Ground-state phase diagram of the hard-core lattice gas on the triangular lattice

The infinite triangular lattice consists of the integer points (x, y), with metric R² = x² + xy + y². Each site has an occupation n = 0 or 1, and H = Σ V nᵢnⱼ − Σ μ nᵢ, counting each pair once, with couplings labelled by symmetry class. No two particles may form a pair of class 1, 2, 3 or 4.

class | R² | example | pairs per site
1 | 1 | (0,0) to (1,0) | 3
2 | 3 | (0,0) to (1,1) | 3
3 | 4 | (0,0) to (2,0) | 3
4 | 7 | (0,0) to (2,1) | 6
6 | 12 | (0,0) to (2,2) | 3
7 | 13 | (0,0) to (3,1) | 6

Bound the ground-state energy per site, E₀, for all real V₆, V₇ and μ.

With spatial averages θ = ⟨n⟩ and P = ⟨nᵢnⱼ⟩, the energy per site is E = −μθ + 3V₆P₆ + 6V₇P₇. An inequality that holds in every state of a small cluster can be averaged over all the cluster's symmetry images. That makes it a linear constraint on these moments in any configuration, periodic or not. Below, a, b, c, … are the values on a cluster's sites, in order, and brackets give the classes of their pairs.

On the 4-site cluster a (0,0), b (1,0), c (2,0), d (−1,4) [ab, ac, bc excluded; bd in class 6; ad, cd in 7], the integer N = a+b+c−d has ⟨N⟩ = 2θ and ⟨N²⟩ = 4θ − 2P₆ − 4P₇, so N(N−1) ≥ 0 gives L₁ = θ − P₆ − 2P₇ ≥ 0.
On the 15-site cluster a (0,−1), b (1,−1), c (2,−1), d (3,−1), e (−1,0), f (0,0), g (1,0), k (2,0), l (−1,1), m (0,1), o (1,1), p (2,1), r (−1,2), s (0,2), t (1,2), add these lines, whose means follow the arrows:
  4e − (a + b + c + f + g + k + l + m + o + p + r + s + t) → −9θ
  ap − 4et → −3P₆
  at − 4ep − 5de → −8P₇
  as + bt + cr + lp − 4ek → 0, in a further class 5, with R² = 9
Over 31 allowed states the least sum is −1, so L₂ = 1 − 9θ − 3P₆ − 8P₇ ≥ 0.

These, with the obvious P₆ ≥ 0 and P₇ ≥ 0, enclose a polytope with 4 vertices. As E is linear, its least value at a vertex bounds E₀ from below.

vertex | k with Lₖ = 0 | θ | P₆ | P₇ | E
I | 1 | 0 | 0 | 0 | 0
II | 2 | 1/9 | 0 | 0 | −μ/9
III | 1, 2 | 1/12 | 1/12 | 0 | (3V₆ − μ)/12
IV | 1, 2 | 1/13 | 0 | 1/26 | (3V₇ − μ)/13

Periodic structures realize these:
I: the empty lattice.
II: particles only at (0,0), with periods (3,0), (0,3) (9-site 3×3 cell).
III: particles only at (0,0), with periods (2,2), (−2,4) (12-site 2√3×2√3 cell).
IV: particles only where 3x − y ≡ 0 mod 13 (13-site √13×√13 cell).

As all 4 are realized, the bound is always exact. A realized vertex is a ground state wherever no adjacent vertex (in brackets) is lower:
I: μ ≤ 0 (II), 3V₆ ≥ μ (III), 3V₇ ≥ μ (IV).
II: μ ≥ 0 (I), 9V₆ + μ ≥ 0 (III), 27V₇ + 4μ ≥ 0 (IV).
III: μ ≥ 3V₆ (I), 9V₆ + μ ≤ 0 (II), 36V₇ + μ ≥ 39V₆ (IV).
IV: μ ≥ 3V₇ (I), 27V₇ + 4μ ≤ 0 (II), 39V₆ ≥ 36V₇ + μ (III).

The last table starts from the box in which each moment has its own range, and admits the Lₖ by cluster size. It counts the region's vertices and those that a structure realizes. The searches whose results were kept took 0.03 s, with candidate clusters and inequalities already listed.

inequalities | vertices | realized | relative volume
none | 8 | 1 | 16800
up to 4 sites | 4 | 1 | 1400
up to 15 sites | 4 | 4 | 1.00